Critical couplings of the tail 1/r⁴ with interior 3, from Birman–Schwinger traces

In the continuum in three dimensions, H = −∇² − g v(r) (ħ = 1, mass ½), with v(r) = 3 for r < 1 and v(r) = 1/r⁴ beyond. Bound states with ℓ = 0 appear at couplings g₁ < g₂ < …. Bound the first two from the sums Tₙ = Σⱼ gⱼ⁻ⁿ, then repeat for ℓ = 1 and for ℓ = 2.

Bounds are rounded outwards (lower ones down, upper ones up). Percentages come from the printed numbers.

At zero energy and r < 1 the radial function is f, with f″ + 2f′/r = −g v f and f(0) = 1, and for r > 1 the decaying radial function is h/r, with h″ = −g v h and h(∞) = 1. They match when the Jost function D(g) = f h + (f′h − f h′), at r = 1, vanishes. In f = Σ(−g)ⁿfₙ and h = Σ(−g)ⁿhₙ, each order multiplies by v and then turns r^p into r^(p+2)/((p + 2)(p + 3)) inside, and r^(−p) into r^(2−p)/((p − 2)(p − 1)) outside. With D = Σ(−g)ⁿdₙ:

f₁ = r²/2 and h₁ = 1/(6r²), so at r = 1, f₁ = 1/2, f₁′ = 1, h₁′ = −1/3
d₁ = 3/2 + 1/2 = 2
f₂ = 3r⁴/40 and h₂ = 1/(120r⁴), so at r = 1, f₂ = 3/40, f₂′ = 3/10, h₂′ = −1/30
d₂ = 3/8 + 5/12 + 1/24 = 5/6 ≈ 0.8333333
f₃ = 3r⁶/560 and h₃ = 1/(5040r⁶), so at r = 1, f₃ = 3/560, f₃′ = 9/280, h₃′ = −1/840
d₃ = 3/80 + 7/80 + 7/240 + 1/720 = 7/45 ≈ 0.1555556
d₄ = 209/12600, d₅ = 13/11340

Decimals are shown rounded, and later steps use unrounded values. D is the determinant Π(1 − g/gⱼ) of a positive kernel, so T₁ = d₁, T₂ = d₁T₁ − 2d₂, and so on by Newton's identities:

T₂ = 4 − 5/3 = 7/3 ≈ 2.333333
T₃ = 14/3 − 5/3 + 7/15 = 52/15 ≈ 3.466667
T₄ = 104/15 − 35/18 + 14/45 − 209/3150 = 8243/1575 ≈ 5.233651
T₅ ≈ 7.913933

Positivity means Tₙ^(−1/n) < g₁ < Tₙ₋₁/Tₙ. By Bonferroni's inequalities, the first zero of D cut off at order n is a lower bound for odd n and an upper one for even n. A validated node count gives 0.66118637 < g₁ < 0.66118638, and brackets give each printed bound's relative error, from the middle of that interval.

n | Tₙ^(−1/n) | Tₙ₋₁/Tₙ | zero at order n
1 | 0.500 (24%) | none | 0.500 (24%)
2 | 0.6546 (1.0%) | 0.858 (30%) | 0.711 (7.5%)
3 | 0.66073 (0.069%) | 0.674 (1.9%) | 0.6584 (0.42%)
4 | 0.661148 (0.0058%) | 0.6624 (0.18%) | 0.66132 (0.020%)
5 | 0.6611827 (0.00056%) | 0.66133 (0.022%) | 0.6611821 (0.00065%)

Four traces also define a 2×2 Ritz problem, (T₁ − gT₂)(T₃ − gT₄) = (T₂ − gT₃)², or g² − (11238/917)g + 1005/131 = 0. Its roots G₁ ≈ 0.661732 and G₂ ≈ 11.593 give g₁ ≤ 0.66174, 2.2 times closer than T₃/T₄, and g₂ ≤ 11.60. Taking G₂⁻⁴ ≈ 0.0000554 out of T₄ raises that trace's bound from 0.6611481 to g₁ ≥ 0.6611499, which removes 4.7% of its error. Taking G₁⁻² ≈ 2.2837 out of T₂ gives g₂ ≥ 4.48, which is 18% below the node count's g₂ ≈ 5.4381.

For ℓ = 1, the divisors are (p + 2)(p + 5) and (p − 2)(p + 1), and D = f h + (f′h − f h′)/3:
f₁ = 3r²/10 and h₁ = 1/(10r²), so at r = 1, f₁ = 3/10, f₁′ = 3/5, h₁′ = −1/5
d₁ = 1/2 + 1/6 = 2/3 ≈ 0.6666667
f₂ = 9r⁴/280 and h₂ = 1/(280r⁴), so at r = 1, f₂ = 9/280, f₂′ = 9/70, h₂′ = −1/70
d₂ = 3/40 + 7/100 + 1/120 = 23/150 ≈ 0.1533333
f₃ = r⁶/560 and h₃ = 1/(15120r⁶), so at r = 1, f₃ = 1/560, f₃′ = 3/280, h₃′ = −1/2520
d₃ = 3/560 + 27/2800 + 9/2800 + 1/5040 = 29/1575 ≈ 0.01841270
d₄ = 1091/793800
T₂ = 4/9 − 23/75 = 31/225 ≈ 0.1377778
T₃ = 62/675 − 23/225 + 29/525 = 212/4725 ≈ 0.04486772
T₄ = 424/14175 − 713/33750 + 58/4725 − 1091/198450 = 12869/826875 ≈ 0.01556342
Then g² − (2340750/73217)g + 6099975/73217 = 0, so 2.8312 ≤ g₁ ≤ 2.863 and, from T₂, 7.9 ≤ g₂ ≤ 29.2.

For ℓ = 2, the divisors are (p + 2)(p + 7) and (p − 2)(p + 3), and D = f h + (f′h − f h′)/5:
f₁ = 3r²/14 and h₁ = 1/(14r²), so at r = 1, f₁ = 3/14, f₁′ = 3/7, h₁′ = −1/7
d₁ = 3/10 + 1/10 = 2/5 = 0.4
f₂ = r⁴/56 and h₂ = 1/(504r⁴), so at r = 1, f₂ = 1/56, f₂′ = 1/14, h₂′ = −1/126
d₂ = 9/280 + 27/980 + 1/280 = 31/490 ≈ 0.06326531
f₃ = r⁶/1232 and h₃ = 1/(33264r⁶), so at r = 1, f₃ = 1/1232, f₃′ = 3/616, h₃′ = −1/5544
d₃ = 1/560 + 11/3920 + 11/11760 + 1/15120 = 37/6615 ≈ 0.005593348
d₄ = 17/52920
T₂ = 4/25 − 31/245 = 41/1225 ≈ 0.03346939
T₃ = 82/6125 − 31/1225 + 37/2205 = 268/55125 ≈ 0.004861678
T₄ = 536/275625 − 1271/600250 + 74/33075 − 17/13230 = 10529/13505625 ≈ 0.0007796011
Then g² − (888174/14633)g + 4910535/14633 = 0, so 5.984 ≤ g₁ ≤ 6.16 and, from T₃, 12.0 ≤ g₂ ≤ 54.6.

In these two cases node counts give g₁ ≈ 2.8350 and 6.0100, and g₂ ≈ 10.761 and 17.177, so g₂/g₁ goes from 8.22 to 3.80 and 2.86. Bargmann's 1/T₁ now falls short of g₁ by 47% and 58%, and T₂^(−1/2) by 5.0% and 9.1%. These intervals don't order the second ℓ = 0 level and the first ℓ = 2 level, which the node count puts at g ≈ 5.4381 and 6.0100.